A one-dimensional cluster A₂BC with contact forces

The real line holds two bosons A of mass 3, one particle B of mass 1 and a fixed centre C. H = Σpᵢ²/2mᵢ + Σgᵢⱼδ(xᵢ − xⱼ) over six pairs (ħ = 1), where g(AA) = −3, g(AB) = −1, g(AC) = 1 and g(BC) = −1. Is A₂BC stable, and where is the bottom E of its spectrum?

Decimal bounds, including those on the margin of stability, are rounded outwards (lower ones down, upper ones up). Percentages come from the printed bounds.

A pair of reduced mass μ has the cusp exp(−κ|x|), with κ = −μg: κ(AA) = 3 × 3/2 = 9/2, κ(AB) = 1 × 3/4 = 3/4, κ(AC) = −1 × 3 = −3 and κ(BC) = 1 × 1 = 1. So A₂ is bound at −½ × 9/2 × 3 = −27/4, AB is bound at −½ × 3/4 × 1 = −3/8 and BC is bound at −½ × 1 × 1 = −1/2.

Share each particle's kinetic energy equally among its attractive pairs (two for A, three for B), which then have reduced masses μ(AA) = 3, μ(AB) = 2 and μ(BC) = 3. Dropping the AC repulsion leaves E ≥ −Σμg²/2 = −17.

Barta: E is at least the least Hψ/ψ of any positive ψ. The product ψ of the six cusps cancels every δ, and decays in each gap at the rate a = Σκ of the pairs spanning it. With vᵢ = −∂ᵢ ln ψ/mᵢ, the six orderings up to reflection have
ordering | a | v | Hψ/ψ = −Σ½mv²
AABC | 9/4, −9/2, −5 | −3/4, 9/4, 1/2, 0 | −27/32 − 243/32 − 1/8 = −137/16
AACB | 9/4, −9/2, 5/2 | −3/4, 9/4, 0, 5/2 | −27/32 − 243/32 − 25/8 = −185/16
ABAC | 9/4, 13/4, −5 | −3/4, −1, 11/4, 0 | −27/32 − 1/2 − 363/32 = −203/16
ABCA | 9/4, 13/4, 9/4 | −3/4, −1, 0, 3/4 | −27/32 − 1/2 − 27/32 = −35/16
ACAB | 9/4, 13/4, 5/2 | −3/4, 0, 1/4, 5/2 | −27/32 − 3/32 − 25/8 = −65/16
BAAC | 5/2, 13/4, −5 | −5/2, −1/4, 11/4, 0 | −25/8 − 3/32 − 363/32 = −233/16
The least value, in BAAC, proves E ≥ −233/16 = −14.5625. The rate between C and A₂B is −5, so ψ is not normalizable and is no trial state.

The v need not be a gradient. Squaring ∂ᵢ + mᵢvᵢ proves E ≥ −max Σ½mv² whenever the separation speeds of two neighbours, before and after their exchange, add up to at least −2g: 6 for AA, 2 for AB, −2 for AC and 2 for BC. The centre C keeps v = 0. The optimum rounds to this, with v reversed and negated in mirror images.
ordering | v | Σ½mv²
AABC | −2.41, 0.59, 0.22, 0 | 9.2585
AACB | −1.5, 1.5, 0, 2.22 | 9.2142
ABAC | −1.64, −0.54, 1.83, 0 | 9.20355
ABCA | −1.22, −1.5, 0, 0.87 | 4.49295
ACAB | −0.82, 0, 0.05, 3.04 | 5.63315
BAAC | −2.06, −1.16, 1.84, 0 | 9.2186
In BAAC, for instance, BA has 0.9 + 1.1 = 2 with ABAC, AA has 2 × 3 = 6 and AC has −1.84 + 0.82 = −1.02 with BACA. Hence E ≥ −9.2585.

For an upper bound, let the rate in a gap depend freely on the two groups that it separates: a = 5.2 for A–ABC, 1.6 for B–A₂C, 0.01 for C–A₂B, 1.6 for A₂–BC and 5.3 for AB–AC.
ordering | probability | v | Σ½mv² | contacts Σga
AABC | 0.4364 | −26/15, 1.2, 1.59, 0 | 7.931 | −15.6 − 1.6 − 0.01 = −17.21
AACB | 0.0027 | −26/15, 1.2, 0, 1.6 | 7.947 | −15.6 + 1.6 − 1.6 = −15.6
ABAC | 0.1317 | −26/15, −0.1, 529/300, 0 | 9.176 | −5.2 − 5.3 + 0.01 = −10.49
ABCA | 0.0003 | −26/15, −0.1, 0, 26/15 | 9.018 | −5.2 − 5.3 + 5.2 = −5.3
ACAB | 0.0008 | −26/15, 0, 37/30, 1.6 | 8.068 | 5.2 + 5.3 − 1.6 = 8.9
BAAC | 0.4281 | −1.6, −37/30, 529/300, 0 | 8.226 | −1.6 − 15.9 + 0.01 = −17.49
The unrounded entries give E ≤ −8.1943, and sums of 3, 8 and 24 such functions, with identical particles told apart and then symmetrized, give −8.2068, −8.2093 and −8.2931 (0.70 s).

Against E ≤ −8.2931, relative gaps are 105% for shared kinetic energy, 76% for Barta and 11% for the unrounded v, whose bound is −9.2208 (8 ms). Dropping the AC repulsion lowers that to −9.359. Uncertified, the optimum's multipliers (and the trial state) give probability 0.149 (0.407) to AABC, 0.354 (0.351) to BAAC and 0.148 (0.121) to ABAC, the trial state's three likeliest orderings, while ⟨δ⟩ is 4.60 (4.56) for AA, 1.54 (1.27) for AB, under 0.01 (0.05) for AC and 1.55 (0.48) for BC.

The same bound on the fragments gives thresholds of at least −8.2100 for C + A₂B, −29/4 for A₂ + BC, at least −6.7501 for B + A₂C, at least −1.1007 for A + ABC and −3/8 for AB + AC. So A₂BC is stable, by at least 0.0831, or about 1.0% of |E|.